Is there a complete gap above band 1 of a centred rectangular lattice with plane group cm?

An atom in the infinite continuum has H = −∇² + V with

V = cos x cos y + 1.5 cos x sin y − sin 2y.

The coordinates are the phases bᵢ·r of the conventional cell's reciprocal basis, so ∇² = ∂x² + 0.75∂y², with energies in units of ħ²b₁²/2m. Reciprocal vectors G = (h, j) have integer entries with h + j even, and |G|² = h² + 0.75j². Bound Δ = min E₂(k) − max E₁(k), over the whole Brillouin zone of the primitive cell.

Bounds are rounded outwards (lower ones down, upper ones up), and squared distances are rounded up. Percentages and bounds on Δ come from the printed numbers, unless marked “before rounding” or “by slope”.

Term by term V ≥ −(1×1 + 1.5×1 + 1×1) = −3.5, and subdividing the cell proves V ≥ v = −2.78. Treated as separate oscillators (uncertified), the wells give Δ ≈ 1.9.

well at (in units of π) | per primitive cell | V | curvatures κ | quanta √(2κ) | lowest level
(0, 1.27) | 1 | −2.78 | 1.79, 4.32 | 1.89, 2.94 | −0.37

Symmetry and time reversal leave 1/4 of the zone, a quadrilateral with corners Γ = (0, 0), (0, 1), (7/8, 0) and (1/8, 1), where |k|² ≤ 49/64. Plane waves up to a cutoff give upper bounds. On the rest H(k) ≥ d(G) = (|G| − |k|max)² − 2.78. If every d exceeds 1.1, subtracting Σ V|G⟩⟨G|V/(d − 1.1) over them (Schur) gives a lower matrix, whose levels below 1.1 are lower bounds at every k. Where a coarse search puts the edges, the two matrices give:

G² up to | waves | least d | E₁ at (0, 1) | E₂ at (1/2, 1/2)
4 | 9 | (√7 − 0.875)² − 2.78 ≈ 0.4 | ≤ −0.48, no lower bound | ≤ 0.66, no lower bound
12 | 23 | (√15.75 − 0.875)² − 2.78 ≈ 6.8 | [−0.6123, −0.6089] | [0.5575, 0.5609]
27 | 47 | (√27.75 − 0.875)² − 2.78 ≈ 16.5 | [−0.61093, −0.61091] | [0.55902, 0.55904]

With 47 waves, the symmetry points and corners show that Δ ≤ 0.56 + 0.62 = 1.18:

k | levels for V = 0 | E₁ | E₂
Γ | 0, 7/4 (×4) | [−0.75, −0.74] | [1.00, 1.01]
(1/2, 1/2) | 7/16 (×2) | [−0.67, −0.66] | [0.55, 0.56]
(0, 1) | 3/4 (×2) | [−0.62, −0.61] | [0.68, 0.69]
(7/8, 0) | 0.77 (×3) | [−0.62, −0.61] | [0.66, 0.67]

In between, use that H(k) − |k|² is affine in k. Cut the domain into six cells and freeze the lowest state of each centre. Its energy is at least E₁ and convex in k, so the corners prove E₁ ≤ −0.43, as the worst cell keeps the better bound that the same test gave on a larger cell, from which it was cut:

corners | top Ritz value there | bound kept from a larger cell
Γ, (0, 1), (1/16, 1/2) | −0.59, −0.38, −0.67 | −0.43 on Γ, (0, 1), (1/8, 1)
Γ, (7/16, 0), (1/2, 1/2) | −0.65, −0.65, −0.53 | –
Γ, (1/2, 1/2), (1/16, 1/2) | −0.65, −0.53, −0.65 | –
(1/16, 1/2), (0, 1), (1/8, 1) | −0.57, −0.57, −0.57 | –
(1/16, 1/2), (1/2, 1/2), (1/8, 1) | −0.61, −0.58, −0.50 | –
(7/16, 0), (7/8, 0), (1/2, 1/2) | −0.62, −0.50, −0.58 | –

For E₂, cut the domain afresh, and in each cell add to the lower matrix a large multiple of the projector on the centre's lowest state. That has rank one, so the least eigenvalue μ is still at most E₂. For any point c, μ − |k − c|² is concave in k, so its least value at the corners bounds the whole cell. With rounded entries this gives E₂ ≥ 0.46, as the worst cell keeps the better bound that the same test gave on a larger cell, from which it was cut:

corners | μ there | c | squared distance to c | least difference | bound kept from a larger cell
Γ, (0, 1), (1/8, 1) | 1.00, 0.68, 0.65 | (0.09, 0.73) | 0.41, 0.07, 0.06 | 0.59 | –
Γ, (7/16, 0), (1/4, 1/4) | 0.97, 0.63, 0.74 | (7/16, 0) | 0.20, 0, 0.09 | 0.63 | –
Γ, (1/2, 1/2), (1/16, 1/2) | 0.97, 0.43, 0.79 | (1/2, 1/2) | 0.44, 0, 0.20 | 0.43 | 0.46 on Γ, (1/2, 1/2), (1/8, 1)
(1/16, 1/2), (1/2, 1/2), (1/8, 1) | 0.75, 0.52, 0.65 | (0.39, 0.65) | 0.13, 0.03, 0.17 | 0.48 | –
(1/4, 1/4), (7/16, 0), (1/2, 1/2) | 0.72, 0.66, 0.51 | (0.49, 0.45) | 0.09, 0.16, 0.01 | 0.50 | –
(7/16, 0), (7/8, 0), (1/2, 1/2) | 0.63, 0.58, 0.55 | (0.67, 0.27) | 0.11, 0.10, 0.07 | 0.48 | –

Conversely, E₁ ≥ −0.610926 at (0, 1) and E₂ ≤ 0.559037 at (1/2, 1/2), so Δ ≤ 1.169963. The slack is the distance to that, as a share of its size. Now bisect the worst cell repeatedly, each half keeping its parent's bound if that is better. Here the corner values and distances aren't rounded. For comparison, the last column uses only that √(E + 2.78) has slope at most 1 in k, with at least as many cells.

cells | max E₁ ≤ | min E₂ ≥ | Δ ≥ | slack | time | Δ ≥, by slope
2 + 2 | −0.27 | 0.18 | 0.45 | 62% | 16 ms | −2.72
6 + 6 | −0.43 | 0.46 | 0.89 | 24% | 65 ms | −1.41
24 + 24 | −0.596 | 0.555 | 1.151 | 1.6% | 0.3 s | 0.06
100 + 100 | −0.610911 | 0.559028 | 1.169939 | 0.0021% | 1.2 s | 0.72

So 1.169939 ≤ Δ ≤ 1.169963, and the gap is complete. Before rounding, the cutoff's uncertainty in the two levels behind the upper bound makes up 68% of this interval. Discarding the cells whose bounds rule them out puts the maximum within 0.034 of (0, 1) and the minimum within 0.014 of (1/2, 1/2), up to symmetry, so the gap is indirect. The oscillator estimate is about 1.6 times the gap.

The same proof at other depths gives:

V scaled by | max E₁ | min E₂ | Δ
0.25 | [0.50, 0.51] | [0.52, 0.54] | [0.01, 0.04]
0.5 | [0.16, 0.17] | [0.59, 0.60] | [0.42, 0.44]
0.75 | [−0.21, −0.20] | [0.60, 0.61] | [0.80, 0.82]
1 | [−0.610926, −0.610911] | [0.559028, 0.559037] | [1.169939, 1.169963]